Raising a lower bound with cutting planes, one fixed square at a time: 4 electrons in 4 orbitals of VCH₂⁻

VCH₂⁻. It lies in the yz plane. Bond lengths in Å: V–C 1.88. We keep 4 electrons in 4 atom-centred combinations of ROHF/def2-SVP orbitals of the triplet, and freeze the other 28. They are 1 = dxz(V), 2 = px(C), 3 = dxy(V), 4 = dyz(V).

Let a_p and b_p remove an up and a down electron from orbital p, and E_pq = a_p†a_q + b_p†b_q. Then H = Σ h_pq E_pq + ½ Σ (pq|rs) (E_pq E_rs − δ_qr E_ps) is defined by these rounded integrals, with h_pq = h_qp and (pq|rs) = (qp|rs) = (rs|pq). Any others are set to zero. That can drop small repulsion integrals, apart from their mean field, which we add to h. With that and the rounding, this H is only a model of the active space. Energies are in millihartree.
h11 = −1598, h22 = −998, h33 = −1695, h44 = −1677, h12 = 16
(11|11) = 665, (11|22) = 285, (11|33) = 655, (11|44) = 649, (22|22) = 506, (22|33) = 265, (22|44) = 271, (33|33) = 761, (33|44) = 696, (44|44) = 748
(12|12) = 8, (13|13) = 27, (14|14) = 27, (34|34) = 29
(11|12) = 29, (22|12) = 8, (33|12) = 30, (44|12) = 31
(13|23) = 2, (14|24) = 2

E₀ is the lowest energy of this finite-basis H for 4 electrons with total spin 1. ⟨H⟩ is linear in the moments γ_pq = ⟨E_pq⟩ and Γ(pq|rs) = ⟨E_pq E_rs⟩ − δ_qr γ_ps, the spin-free one- and two-electron reduced density matrices (RDMs). As H is real, we can take the state to be real, with γ_pq = γ_qp and Γ(pq|rs) = Γ(rs|pq) = Γ(qp|sr). Minimizing ⟨H⟩ over all values of the moments that meet a chosen set of necessary conditions is a semidefinite program, and gives a lower bound (the variational 2-RDM method, or bootstrap).

Our operators are the excitations E_pq, the triplet excitations M_pq = √6 b_p†a_q, the singlet pairs S_pq = b_q a_p + b_p a_q, the triplet pairs T_pq = √6 a_q a_p, the hole pairs S† and T†, and c_p = √2 a_p and c†. The square roots only clear fractions. Averaging a state over all directions of its spin leaves γ and Γ unchanged, so we always do so, for trial states too. Then γ and Γ determine the averages of our operators' products, through ⟨a_p†a_q⟩ = γ_pq/2, ⟨a_p†b_r†b_s a_q⟩ = [2Γ(pq|rs) + Γ(ps|rq)]/6 and ⟨a_p†a_r†a_s a_q⟩ = [Γ(pq|rs) − Γ(ps|rq)]/6, and the same with a and b exchanged.

The N-representability conditions that we impose are:
- Sum rules, two for the number of electrons and one for the total spin: Σ γ_pp = 4, Σ_r Γ(pq|rr) = 3γ_pq and Σ Γ(pq|qp) = −4.
- The square O†O has ⟨O†O⟩ ≥ 0 for every real combination O of the operators in a chosen basis, so that their moment matrix ⟨A†B⟩ is positive semidefinite. It has a block for each type of operator, and the constant 1 counts as type E. Complete blocks give the P (S, T), Q (S†, T†) and G (E, M) conditions.

For a cubic operator O, the three-body terms cancel in the anticommutator {O†, O} = O†O + OO†, which we take as its square. So ⟨{O†, O}⟩ ≥ 0 is one more condition on the same moments (Erdahl). Cubic operators in the basis get blocks of their own, with entries ⟨{A†, B}⟩. The blocks Ec and Ma hold the products E_pq c_r (spin 1/2) and M_pq a_r (spin 3/2), and if complete they give the T2 condition. Sc and Ta hold S_pq c_r (spin 1/2) and T_pq a_r (spin 3/2), and give T1. Not all are independent, as S_pq c_r + S_qr c_p + S_rp c_q = 0.

This H is small enough to diagonalize, so we do that first. To make a trial state, we take the main kets of the exact lowest state, and optimize and round their amplitudes. This trial state, which we don't normalize, gives an upper bound. In its kets, pq creates the singlet pair a_p†b_q† + a_q†b_p†, pp creates a_p†b_p†, and a lone p creates a_p†.
ψ = 100|12 3 4⟩ − 71|22 3 4⟩ − 27|11 3 4⟩ + 17|13 2 4⟩ − 17|14 2 3⟩
Its energy is U ≈ −3310.979. The orbitals hold 0.79, 1.21, 1.00 and 1.00 electrons. By the gap we mean U minus the lower bound, and by a gain or loss a rise or fall of the lower bound. We also use E₀ to judge our progress and decide when to stop.

We start with every linear and quadratic operator in the basis. The bound is then −3313.803.

Instead of enlarging the basis, we now add cutting planes: single conditions ⟨{O†, O}⟩ ≥ 0, in which O has up to 5 terms with fixed coefficients. The most violated cut on a few operators is the lowest eigenvector of their moment matrix at the minimizer. We also try 1 − θ times that matrix plus θ times the trial state's, which favours an O that nearly annihilates ψ. The eigenvectors are scaled and rounded to integers.

If the square averages to −v at the minimizer and to s in ψ, then moving the minimizer a fraction v/(v + s) of the way to ψ satisfies the cut. So its gain has the ceiling gap × v/(v + s). At each step we search the cubic operators for small sets that give a violated cut, and shortlist up to ten by cheap estimates that use ψ. We make their cuts for θ = 0, 0.5, 0.8 and 0.95, and discard any that the minimizer satisfies. We try the rest by solving again, and keep the best. Those that we show or work through are picked afterwards: the winner, and a random sample that favours cuts from the same set. Choices are made before rounding, and ties or very near ties are broken arbitrarily. Gains, losses and computed bounds follow from the rounded gaps, so a very small gain or loss shows as zero. Moments, matrix entries, weights and other diagnostics are each rounded from unrounded values, so they can disagree in the last digits, or show as zero when small. Numbers are computed in floating point unless they are called proved. Proved bounds are rounded outwards, and the windows between them come from the printed numbers. By the minimizer we mean the optimal moments, taken near their analytic centre if they aren't unique.

The dual solution is a certificate: it writes ⟨H⟩ as the bound plus nonnegative terms, such as weighted squares. A term's slack is its value in ψ, so the slacks add up to the gap and show where the bound, or ψ, falls short. In a tight certificate, an operator's square can therefore have a large weight only if the operator nearly annihilates ψ. A certificate's split into squares isn't unique, so squares that we quote in different places can come from different splits.

Step 1. The gap is 2.824. We try 12 cuts, and show 6.
Terms with most slack, taking at most one from each block: the square of M21 − 0.87 M12 − 0.54 M11 + 0.54 M22 + … with weight 20 has 1.6; the square of S13 + 0.33 S23 with weight 12 has 0.5.
The minimizer has Γ(14|41) = −0.70 (−0.64 in ψ; coefficient 27 in ⟨H⟩, counting every term with this moment) and Γ(12|21) = 0.67 (0.61 in ψ; coefficient 8 in ⟨H⟩). For A = E41c2 and B = E42c1,
⟨{A†, A}⟩ = 2γ44 + Γ(11|22) + 2Γ(14|41) − Γ(22|44) = 0.137
⟨{A†, B}⟩ = −γ44 + Γ(12|21) − Γ(14|41) − Γ(24|42) = 0.643, ⟨{B†, B}⟩ = 2γ44 + Γ(11|22) − Γ(11|44) + 2Γ(24|42) = 1.38
In ψ, these entries are 0.232; 0.5538, 1.322.
θ | O | ⟨{O†, O}⟩ | in ψ | ceiling | gain
0 | 2A − B | −0.64 | 0.035 | 2.68 | 0.295
0.5 | 5A − 2B | −3.9 | 0.01 | 2.82 | 0.421
0.95 | 7A − 3B | −7.9 | 0.01 | 2.82 | 0.395
0.5 | 7 S13c2 + 2 S12c3 | −3.7 | 0.01 | 2.82 | 0.421
0.95 | 7 S14c2 + 2 S12c4 | −3.9 | 0.01 | 2.82 | 0.421
0.95 | 7 S14c2 − 3 S24c1 | −7.9 | 0.01 | 2.82 | 0.395
We keep the square of 5 E41c2 − 2 E42c1.

Step 2. The gap is 2.403. We try 13 cuts, and show 6.
The minimizer has Γ(13|31) = −0.69 (−0.64 in ψ; coefficient 27 in ⟨H⟩). For A = S13c2 and B = S12c3,
⟨{A†, A}⟩ = 4 − 2γ11 − 2γ22 − 2γ33 + Γ(11|22) + 2Γ(11|33) + 2Γ(13|31) + Γ(22|33) = 0.158
⟨{A†, B}⟩ = −2 + γ11 + γ22 + γ33 − Γ(11|22) − Γ(11|33) − Γ(12|21) − Γ(13|31) + Γ(23|32) = −0.804, ⟨{B†, B}⟩ = 4 − 2γ11 − 2γ22 − 2γ33 + 2Γ(11|22) + Γ(11|33) + 2Γ(12|21) + Γ(22|33) = 2.76
In ψ, these entries are 0.232; −0.7857, 2.66.
θ | O | ⟨{O†, O}⟩ | in ψ | ceiling | gain
0 | 4A + B | −1.1 | 0.09 | 2.22 | 1.323
0.5 | 7A + 2B | −3.7 | 0.01 | 2.40 | 1.753
0.95 | 7 E31c2 − 3 E32c1 | −7.6 | 0.01 | 2.40 | 1.827
0 | E41c1 − E41c2 − E42c2 | −0.20 | 0.002 | 2.38 | 0.250
0 | 3 S23c1 + 2 S12c3 | −0.65 | 0.035 | 2.28 | 1.479
0.8 | 5 S13c2 − 2 S23c1 | −3.7 | 0.01 | 2.40 | 1.753
We keep the square of 7 E31c2 − 3 E32c1.

Step 3. The gap is 0.576. We try 18 cuts, and show 7.
The minimizer has Γ(24|42) = −0.45 (−0.30 in ψ; coefficient 0 in ⟨H⟩) and Γ(14|42) = 0.39 (0.47 in ψ; coefficient 4 in ⟨H⟩). For A = E41c2, B = E41c1, C = E42c1 and D = E42c2,
⟨{A†, A}⟩ = 2γ44 + Γ(11|22) + 2Γ(14|41) − Γ(22|44) = 0.37
⟨{A†, B}⟩ = Γ(11|12) − Γ(12|44) − Γ(14|42) = 0.19, ⟨{B†, B}⟩ = γ44 + Γ(11|11) − Γ(11|44) = 0.28
⟨{A†, C}⟩ = −γ44 + Γ(12|21) − Γ(14|41) − Γ(24|42) = 0.67, ⟨{B†, C}⟩ = Γ(11|12) + Γ(14|42) = 0.175, ⟨{C†, C}⟩ = 2γ44 + Γ(11|22) − Γ(11|44) + 2Γ(24|42) = 1.03
⟨{A†, D}⟩ = Γ(12|22) + Γ(14|42) = −0.19, ⟨{B†, D}⟩ = Γ(12|12) = 0.19, ⟨{C†, D}⟩ = Γ(12|22) − Γ(12|44) − Γ(14|42) = −0.175, ⟨{D†, D}⟩ = γ44 + Γ(22|22) − Γ(22|44) = 0.28
In ψ, these entries are 0.2319; 0.1041, 0.2787; 0.5538, 0.2486, 1.322; −0.1041, 0.1852, −0.2486, 0.2787.
θ | O | ⟨{O†, O}⟩ | in ψ | ceiling | gain
0 | 2A − B − C + D | −0.81 | 0.38 | 0.39 | 0.223
0.5 | 3A − 2B + 2D − C | −2.1 | 0.32 | 0.50 | 0.253
0.8 | 4A − 2B + 2D − C | −2.4 | 0.01 | 0.57 | 0.227
0 | 4 E31c2 − 3 E31c1 + 3 E32c2 − E32c1 | −2.9 | 0.27 | 0.53 | 0.113
0 | E31c1 − E31c2 − E32c2 | −0.21 | 0.002 | 0.57 | 0.186
0.5 | E41c1 − E41c2 − E42c2 | −0.20 | 0.002 | 0.57 | 0.192
0.8 | 13 S14c2 + 4 S12c4 | −1.7 | 0.07 | 0.55 | 0.155
We keep the square of 3 E41c2 − 2 E41c1 + 2 E42c2 − E42c1.

Step 4. The gap is 0.323. We try 27 cuts, and show 7.
Slack in each block or other part of the certificate, leaving out any that rounds to zero: E 0.048, M 0.078, S 0.143, S† 0.005, cuts 0.049.
The minimizer has Γ(13|32) = 0.42 (0.47 in ψ; coefficient 4 in ⟨H⟩). For A = E31c1, B = E31c2 and C = E32c2,
⟨{A†, A}⟩ = γ33 + Γ(11|11) − Γ(11|33) = 0.29
⟨{A†, B}⟩ = Γ(11|12) − Γ(12|33) − Γ(13|32) = 0.17, ⟨{B†, B}⟩ = 2γ33 + Γ(11|22) + 2Γ(13|31) − Γ(22|33) = 0.26
⟨{A†, C}⟩ = Γ(12|12) = 0.188, ⟨{B†, C}⟩ = Γ(12|22) + Γ(13|32) = −0.168, ⟨{C†, C}⟩ = γ33 + Γ(22|22) − Γ(22|33) = 0.29
In ψ, these entries are 0.2787; 0.10413, 0.232; 0.1852, −0.10413, 0.2787.
θ | O | ⟨{O†, O}⟩ | in ψ | ceiling | gain
0 | A − B − C | −0.21 | 0.002 | 0.32 | 0.177
0.95 | 8A − 8C − 7B | −12 | <0.1 | 0.32 | 0.159
0.95 | 7 E41c2 − 3 E42c1 | −0.71 | 0.006 | 0.32 | 0.068
0.95 | 7 S13c2 + 4 S11c3 − 4 S22c3 | −12 | <0.1 | 0.32 | 0.159
0.5 | 3 S24c1 + 2 S11c4 − 2 S22c4 + S12c4 | −0.72 | 0.008 | 0.32 | 0.039
0.8 | 13 S14c2 + 4 S12c4 | −1.8 | 0.07 | 0.31 | 0.065
0.5 | 2 S14c2 − S24c1 | −0.17 | 0.035 | 0.268 | 0.056
We keep the square of E31c1 − E31c2 − E32c2.

Step 5. The gap is 0.146. We try 21 cuts, and show 7.
Slack by part: E 0.011, M 0.079, S 0.001, S† 0.003, cuts 0.052.
Terms with most slack: the square of M21 − 0.69 M12 + 0.67 M22 − 0.34 M11 + … with weight 0.65 has 0.078; the square of E41c2 − 0.67 E41c1 + 0.67 E42c2 − 0.33 E42c1 with weight 1.1 has 0.041.
The minimizer has Γ(24|42) = −0.43 (−0.30 in ψ; coefficient 0 in ⟨H⟩) and Γ(23|32) = −0.15 (−0.30 in ψ; coefficient 0 in ⟨H⟩). For A = S34c2 and B = S23c4,
⟨{A†, A}⟩ = 4 − 2γ22 − 2γ33 − 2γ44 + Γ(22|33) + Γ(22|44) + 2Γ(33|44) + 2Γ(34|43) = 0
⟨{A†, B}⟩ = −2 + γ22 + γ33 + γ44 − Γ(22|33) − Γ(23|32) + Γ(24|42) − Γ(33|44) − Γ(34|43) = −0.28, ⟨{B†, B}⟩ = 4 − 2γ22 − 2γ33 − 2γ44 + 2Γ(22|33) + Γ(22|44) + 2Γ(23|32) + Γ(33|44) = 1.91
In ψ, these entries are 0; 0, 1.60.
θ | O | ⟨{O†, O}⟩ | in ψ | ceiling | gain
0 | 6A + B | −1.5 | 1.6 | 0.071 | 0.039
0.5 | 10A + B | −3.7 | 1.6 | 0.102 | 0.055
0.8 | 22A + B | −10 | 1.6 | 0.126 | 0.068
0.8 | 29 E33c4 + 25 E34c3 − 25 E44c4 + 5 E14c1 + 4 E24c2 | −25 | 3.4 | 0.129 | 0.075
0 | 5 E43c1 + E41c3 | −0.58 | 0.51 | 0.078 | 0.029
0.8 | 17 S34c1 + S14c3 | −3.4 | 0.51 | 0.127 | 0.061
0 | 4 S34c2 − S24c3 | −0.91 | 1.6 | 0.053 | 0.030
We keep the square of 29 E33c4 + 25 E34c3 − 25 E44c4 + 5 E14c1 + 4 E24c2.

Step 6. The gap is 0.071. We try 11 cuts, and show 6.
Terms with most slack: the square of E41c2 − 0.67 E41c1 + 0.67 E42c2 − 0.33 E42c1 with weight 1.1 has 0.041; the square of E33c4 + 0.86 E34c3 − 0.86 E44c4 + 0.17 E14c1 + … with weight 2.5 has 0.010.
The minimizer has Γ(23|32) = −0.18 (−0.30 in ψ; coefficient 0 in ⟨H⟩). For A = E34c2 and B = E32c4,
⟨{A†, A}⟩ = 2γ33 − Γ(22|33) + Γ(22|44) + 2Γ(34|43) = −0.001049
⟨{A†, B}⟩ = −γ33 − Γ(23|32) + Γ(24|42) − Γ(34|43) = −0.0674, ⟨{B†, B}⟩ = 2γ33 + Γ(22|44) + 2Γ(23|32) − Γ(33|44) = 1.85
In ψ, these entries are 0; 0, 1.60.
θ | O | ⟨{O†, O}⟩ | in ψ | ceiling | gain
0 | 22A + B | −1.6 | 1.6 | 0.036 | 0.003
0.5 | 37A + B | −4.6 | 1.6 | 0.053 | 0.004
0.8 | A | −0.0010 | 0 | 0.071 | 0.002
0 | 22 E24c3 + 21 E23c4 | −1.1 | 1.6 | 0.029 | 0.002
0 | E41c1 − E41c2 − E42c2 | −0.091 | 0.0024 | 0.069 | 0.004
0.5 | 38 S34c2 + S23c4 | −3.3 | 1.6 | 0.048 | 0.004
We keep the square of 37 E34c2 + E32c4.

Step 7. The gap is 0.067. We try 17 cuts, and show 7.
The minimizer has Γ(24|42) = −0.37 (−0.30 in ψ; coefficient 0 in ⟨H⟩) and Γ(12|21) = 0.641 (0.610 in ψ; coefficient 8 in ⟨H⟩). For A = E41c2 and B = E42c1,
⟨{A†, A}⟩ = 2γ44 + Γ(11|22) + 2Γ(14|41) − Γ(22|44) = 0.2964
⟨{A†, B}⟩ = −γ44 + Γ(12|21) − Γ(14|41) − Γ(24|42) = 0.6093, ⟨{B†, B}⟩ = 2γ44 + Γ(11|22) − Γ(11|44) + 2Γ(24|42) = 1.194
In ψ, these entries are 0.23194; 0.55381, 1.32235.
θ | O | ⟨{O†, O}⟩ | in ψ | ceiling | gain
0 | 2A − B | −0.058 | 0.035 | 0.042 | 0.001
0.5 | 9A − 4B | −0.76 | 0.070 | 0.061 | 0.002
0.8 | 7A − 3B | −0.32 | 0.006 | 0.066 | 0.003
0.95 | 19A − 8B | −1.8 | <0.01 | 0.067 | 0.003
0.95 | E34c2 | −0.00047 | 0 | 0.067 | 0.001
0.8 | 10 S14c2 + 3 S12c4 | −0.32 | 0.006 | 0.066 | 0.003
0 | 2 S14c2 − S24c1 | −0.058 | 0.035 | 0.042 | 0.001
We keep the square of 19 E41c2 − 8 E42c1.

Step 8. The gap is 0.064. We try 14 cuts, and show 6.
The minimizer has Γ(14|42) = 0.453 (0.465 in ψ; coefficient 4 in ⟨H⟩). For A = S14c2, B = S11c4 and C = S22c4,
⟨{A†, A}⟩ = 4 − 2γ11 − 2γ22 − 2γ44 + Γ(11|22) + 2Γ(11|44) + 2Γ(14|41) + Γ(22|44) = 0.223
⟨{A†, B}⟩ = 2γ12 − 2Γ(11|12) + 2Γ(14|42) = −0.228, ⟨{B†, B}⟩ = 8 − 8γ11 − 4γ44 + 4Γ(11|11) + 4Γ(11|44) = 1.11
⟨{A†, C}⟩ = 2γ12 − 2Γ(12|22) − 2Γ(12|44) − 2Γ(14|42) = 0.232, ⟨{B†, C}⟩ = 4Γ(12|12) = 0.730, ⟨{C†, C}⟩ = 8 − 8γ22 − 4γ44 + 4Γ(22|22) + 4Γ(22|44) = 1.116
In ψ, these entries are 0.23194; −0.20827, 1.11476; 0.20827, 0.74073, 1.11476.
θ | O | ⟨{O†, O}⟩ | in ψ | ceiling | gain
0 | 2A + B − C | −0.18 | 0.010 | 0.061 | 0.045
0.5 | 5A + 3B − 3C | −1.3 | 0.03 | 0.063 | 0.044
0.8 | 7A + 4B − 4C | −2.6 | 0.01 | 0.064 | 0.045
0.95 | 9A + 5B − 5C | −4.2 | <0.01 | 0.064 | 0.046
0.8 | 40 E41c2 − 17 E42c1 − E41c1 | −0.58 | 0.48 | 0.035 | 0.000
0.5 | 40 S14c2 − 16 S24c1 − S22c4 | −2.0 | 1.1 | 0.041 | 0.014
We keep the square of 9 S14c2 + 5 S11c4 − 5 S22c4.

Step 9. The gap is 0.018. We try 5 cuts, and show 4.
Slack by part: E 0.001, S 0.001, S† 0.002, cuts 0.014.
The minimizer has Γ(12|33) = −0.777 (−0.786 in ψ; coefficient 60 in ⟨H⟩). For A = E13c3 and B = E23c3,
⟨{A†, A}⟩ = γ11 − Γ(11|33) + Γ(33|33) = −0.00047
⟨{A†, B}⟩ = γ12 − Γ(12|33) = −0.00178, ⟨{B†, B}⟩ = γ22 − Γ(22|33) + Γ(33|33) = 0.0005
In ψ, these entries are 0; 0, 0.
θ | O | ⟨{O†, O}⟩ | in ψ | ceiling | gain
0 | A + B | −0.0035 | 0 | 0.018 | 0.002
0.95 | E14c4 − E24c4 | −0.0035 | 0 | 0.018 | 0.002
0 | E43c1 − E43c2 | −0.0071 | 0 | 0.018 | 0.002
0.5 | S33c1 − S33c2 | −0.014 | 0 | 0.018 | 0.002
We keep the square of E13c3 + E23c3.

Step 10. The gap is 0.016. We try 23 cuts, and show 8.
Terms with most slack: the square of E34c2 + 0.03 E32c4 with weight 5.4 has 0.006; the square of E41c2 − 0.4 E42c1 with weight 5.8 has 0.003; the square of E31c1 − E31c2 − E32c2 with weight 1.0 has 0.002.
The minimizer has Γ(13|31) = −0.654 (−0.641 in ψ; coefficient 27 in ⟨H⟩). For A = E31c2 and B = E32c1,
⟨{A†, A}⟩ = 2γ33 + Γ(11|22) + 2Γ(13|31) − Γ(22|33) = 0.20434
⟨{A†, B}⟩ = −γ33 + Γ(12|21) − Γ(13|31) − Γ(23|32) = 0.53253, ⟨{B†, B}⟩ = 2γ33 + Γ(11|22) − Γ(11|33) + 2Γ(23|32) = 1.3726
In ψ, these entries are 0.23194; 0.55381, 1.32235.
θ | O | ⟨{O†, O}⟩ | in ψ | ceiling | gain
0 | 13A − 5B | −0.38 | 0.26 | 0.010 | 0.004
0.5 | 5A − 2B | −0.052 | 0.012 | 0.013 | 0.006
0.8 | 17A − 7B | −0.43 | 0.019 | 0.015 | 0.008
0.95 | 12A − 5B | −0.16 | 0.001 | 0.016 | 0.008
0.5 | 29 E41c2 − 12 E42c1 | −0.11 | 0.028 | 0.013 | 0.002
0 | 18 S13c2 + 5 S12c3 | −0.38 | 0.26 | 0.010 | 0.004
0.5 | 7 S23c1 + 5 S12c3 | −0.052 | 0.012 | 0.013 | 0.006
0 | 13 S13c2 − 5 S23c1 | −0.38 | 0.26 | 0.010 | 0.004
We keep the square of 12 E31c2 − 5 E32c1.

Step 11. The gap is 0.008. We try 5 cuts, and show 3.
Slack by part: E 0.001, S 0.001, S† 0.002, cuts 0.004.
Terms with most slack: the square of E31c1 − E31c2 − E32c2 with weight 1.0 has 0.002; the square of S22† − 0.25 S12† − 0.09 S11† − 0.05 S33† + … with weight 116 has 0.002.
The minimizer has Γ(11|33) = 0.7885 (0.7917 in ψ) and Γ(11|12) = −0.2140 (−0.2165 in ψ; coefficient 58 in ⟨H⟩). For A = S13c2, B = S11c3 and C = S22c3,
⟨{A†, A}⟩ = 4 − 2γ11 − 2γ22 − 2γ33 + Γ(11|22) + 2Γ(11|33) + 2Γ(13|31) + Γ(22|33) = 0.2342
⟨{A†, B}⟩ = 2γ12 − 2Γ(11|12) + 2Γ(13|32) = −0.2113, ⟨{B†, B}⟩ = 8 − 8γ11 − 4γ33 + 4Γ(11|11) + 4Γ(11|33) = 1.1183
⟨{A†, C}⟩ = 2γ12 − 2Γ(12|22) − 2Γ(12|33) − 2Γ(13|32) = 0.2148, ⟨{B†, C}⟩ = 4Γ(12|12) = 0.7364, ⟨{C†, C}⟩ = 8 − 8γ22 − 4γ33 + 4Γ(22|22) + 4Γ(22|33) = 1.1220
In ψ, these entries are 0.23194; −0.2083, 1.1148; 0.20827, 0.7407, 1.1148.
θ | O | ⟨{O†, O}⟩ | in ψ | ceiling | gain
0 | 9A + 5B − 5C | −0.19 | <0.001 | 0.008 | 0.002
0.8 | E34c1 − E34c2 | −0.0070 | 0 | 0.008 | 0.001
0 | E43c1 + E43c2 | −0.0070 | 0 | 0.008 | 0.001
We keep the square of 9 S13c2 + 5 S11c3 − 5 S22c3.

Steps 12 and 13, showing only what we keep:
step | gap | θ | O | ⟨{O†, O}⟩ | in ψ | ceiling | gain
12 | 0.006 | 0 | E13c3 − E23c3 | −0.0035 | 0 | 0.006 | 0.001
13 | 0.005 | 0.8 | 12 E41c2 − 5 E42c1 | −0.014 | 0.0009 | 0.005 | 0.001

With 13 cuts, the bound is −3310.983 and the gap is 0.004. We stop here, because our limited search finds no candidate that gains much, though a wider one might. These are the cuts' weights in the final certificate, and what each is now worth:
step | gain when added | weight now | loss if removed now
1 | 0.421 | 0 | 0.000
2 | 1.827 | 0.086 | 0.026
3 | 0.253 | 0 | 0.000
4 | 0.177 | 0 | 0.000
5 | 0.075 | 0 | 0.000
6 | 0.004 | 0 | 0.000
7 | 0.003 | 0.032 | 0.004
8 | 0.046 | 0.011 | 0.046
9 | 0.002 | 1.8 | 0.000
10 | 0.008 | 0.077 | 0.011
11 | 0.002 | 0.011 | 0.002
12 | 0.001 | 2.4 | 0.001
13 | 0.001 | 0.026 | 0.001
Putting the cuts' terms into the basis instead (23 more operators), so that the solver can choose the coefficients, leaves a gap of 0.004.

For comparison, we can always take the most violated cut that we find, with θ = 0. To offset the factors √6, we divide the violations in blocks Ma and Ta by 1.5 before comparing them. That gives these cuts and gaps: 2 S14c2 − S24c1 → 2.529; 2 E31c2 − E32c1 → 1.160; 3 E31c2 − E32c1 → 0.914; 2 S13c2 + S11c3 − S22c3 → 0.727; 3 E41c2 − E42c1 → 0.473; 2 S14c2 + S11c4 − S22c4 → 0.288; 3 S13c2 − 2 S23c1 − S11c3 + S22c3 → 0.191; 3 S14c2 − 2 S24c1 − S11c4 + S22c4 → 0.096; S33c1 + S33c2 → 0.095; 4 S13c2 + S11c3 − S22c3 − S23c1 → 0.058. After as many cuts, the search above had 0.008.

Completing every cubic block would leave a gap of 0.004.

The sum-of-squares certificate for the conditions that we chose, rounded to rational numbers and verified in exact arithmetic, proves E₀ ≥ −3310.983.

With the trial state, we have proved −3310.983 ≤ E₀ ≤ −3310.978, a window of 0.005. Our earlier diagonalization gave E₀ ≈ −3310.982, so the lower bound is off by 0.001 and the upper by 0.004.